Weighted Anderson clusters for the spin-(½, ½, 1, ½, ½) Heisenberg kagome strip

Each cell n ∈ ℤ has spins aₙ, bₙ, cₙ, dₙ and fₙ of lengths ½, ½, 1, ½ and ½ (ħ = 1), and

H = Σₙ [aₙ·cₙ + bₙ·cₙ + cₙ·dₙ + cₙ·fₙ + 0.5 (aₙ·dₙ + bₙ·fₙ + dₙ·aₙ₊₁ + fₙ·bₙ₊₁)].

Bound the ground-state energy per cell, e, by sharing each coupling among its copies in a finite cluster, equally and then optimally.

Gaps come from the printed, rounded bounds.

If the translates of K add up to H, then e is at least K's lowest level. All bounds are verified and rounded outwards. On the consecutive sites a₁, b₁, c₁, d₁, f₁, a₂, b₂ (written a₁…b₂), equal shares give

K = a₁·c₁ + b₁·c₁ + c₁·d₁ + c₁·f₁ + (1/2) (a₁·d₁ + b₁·f₁ + d₁·a₂ + f₁·b₂).

The sectors of K begin at −3.244 for total spin 0 (9 multiplets), −3.015 for 1 (19), −2.582 for 2 (15), −0.551 for 3 (6) and 2.5 for 4 (1). So e ≥ −3.244.

On a₁…c₂, equal shares give

K = (1/2) (a₁·c₁ + a₂·c₂ + b₁·c₁ + b₂·c₂ + a₁·d₁ + b₁·f₁ + d₁·a₂ + f₁·b₂) + c₁·d₁ + c₁·f₁.

The lowest sectors of K begin at −3.127 for total spin 0 (19 multiplets), −3.2222 for 1 (43), −2.645 for 2 (40) and −1.619 for 3 (22). So e ≥ −3.223.

The lowest multiplet has ⟨a₁·c₁⟩ = −0.51 and ⟨a₂·c₂⟩ = −0.93; ⟨b₁·c₁⟩ = −0.51 and ⟨b₂·c₂⟩ = −0.93. To first order, moving part of a positive coupling to a copy with a higher mean raises the level. Optimizing and rounding gives

K = 0.75 a₁·c₁ + 0.25 a₂·c₂ + 0.75 b₁·c₁ + 0.25 b₂·c₂ + c₁·d₁ + c₁·f₁ + 0.5 a₁·d₁ + 0.5 b₁·f₁ + 0.5 d₁·a₂ + 0.5 f₁·b₂.

The lowest sectors of K begin at −2.946 for total spin 0, −3.107 for 1, −2.682 for 2 and −2.022 for 3. So e ≥ −3.107. This cluster's −3.105 in the table below uses the shares before rounding.

Matrix-product states of bond dimension χ give e ≤ −2.833 (χ = 2), −2.995 (χ = 4), −3.035 (χ = 8), −3.038 (χ = 16) and −3.039 (χ = 32 to 48). For 11 of the 24 clusters tried, picked by their results, the table has the lower bound with equal shares, that level's total spin, and the bound with optimized shares. A gap is the distance to −3.039 as a fraction of |e| ≈ 3.039.

cluster | spins | states | equal shares | total spin | gap | optimized | gap | time
a₁…b₂ | 7 | 192 | −3.244 | 0 | 6.7% | −3.244 | 6.7% | 0.01 s
d₁…a₃ | 8 | 384 | −3.158 | ½ | 3.9% | −3.158 | 3.9% | 0.01 s
f₁…b₃ | 8 | 384 | −3.158 | ½ | 3.9% | −3.158 | 3.9% | 0.01 s
a₁…c₂ | 8 | 576 | −3.223 | 1 | 6.1% | −3.105 | 2.2% | 0.03 s
b₁…d₂ | 8 | 576 | −3.399 | 0 | 12% | −3.393 | 12% | 0.03 s
c₁…f₂ | 8 | 576 | −3.223 | 1 | 6.1% | −3.105 | 2.2% | 0.04 s
d₁…b₃ | 9 | 768 | −3.092 | 1 | 1.7% | −3.092 | 1.7% | 0.02 s
c₁…b₃ | 10 | 2304 | −3.476 | 0 | 14% | −3.092 | 1.7% | 0.2 s
b₁…b₃ | 11 | 4608 | −3.286 | ½ | 8.1% | −3.083 | 1.4% | 0.3 s
a₁…b₃ | 12 | 9216 | −3.091 | 1 | 1.7% | −3.066 | 0.89% | 0.6 s
d₁…a₄ | 13 | 18432 | −3.103 | ½ | 2.1% | −3.066 | 0.89% | 2 s

So −3.066 ≤ e ≤ −3.039. The lower bound comes from the row d₁…a₄, whose shares are listed below. The cluster b₁…d₂, which cuts a₁·c₁, a₁·d₁, f₀·b₁ on the left and c₂·f₂, b₂·f₂, d₂·a₃ on the right, leaves an optimized gap of 0.354, which is 5.4 times the 0.066 of a₁…c₂, which cuts d₀·a₁, f₀·b₁ on the left and c₂·d₂, c₂·f₂, a₂·d₂, b₂·f₂ on the right. On c₁…b₃ optimizing gains 0.384. With the rest kept equal, reweighting cₙ·dₙ and cₙ·fₙ alone recovers over 99.9% of the unrounded gain; dₙ·aₙ₊₁ and fₙ·bₙ₊₁ alone, 66% (separate gains need not add up).

On d₁…a₄, the rounded shares below, listed from left to right, prove e ≥ −3.066. At the optimum, some state of the lowest level gives all copies of a term one mean. The means are uncertified.

term | copies' means at equal shares | new shares | common mean at the optimum | trial state
aₙ·cₙ | −0.74, −0.75 | 0.64, 0.36 | −0.722 | −0.724
bₙ·cₙ | −0.63, −0.70 | 0.64, 0.36 | −0.719 | −0.724
cₙ·dₙ | −0.78, −0.66 | 0.74, 0.26 | −0.734 | −0.724
cₙ·fₙ | −0.73, −0.81 | 0.75, 0.25 | −0.735 | −0.724
aₙ·dₙ | 0.23, 0.21 | 0.37, 0.13 | 0.218 | 0.210
bₙ·fₙ | 0.19, 0.23 | 0.35, 0.15 | 0.218 | 0.210
dₙ·aₙ₊₁ | −0.38, −0.28, −0.53 | 0.13, 0.35, 0.02 | −0.372 | −0.355
fₙ·bₙ₊₁ | −0.53, −0.34 | 0.14, 0.36 | −0.375 | −0.355

With coupling J on aₙ·dₙ, bₙ·fₙ, dₙ·aₙ₊₁ and fₙ·bₙ₊₁, the cluster a₁…c₂ has these rounded best shares. The upper bounds use χ ≤ 16.

J | equal-share bound | shares of aₙ·cₙ | bₙ·cₙ | e ≥ | e ≤
0.25 | −3.240 | 0.9, 0.1 | 0.9, 0.1 | −3.035 | −2.994
0.75 | −3.280 | 0.75, 0.25 | 0.75, 0.25 | −3.220 | −3.137
1 | −3.480 | 0.7, 0.3 | 0.7, 0.3 | −3.382 | −3.286
1.5 | −4.068 | 0.75, 0.25 | 0.75, 0.25 | −3.971 | −3.713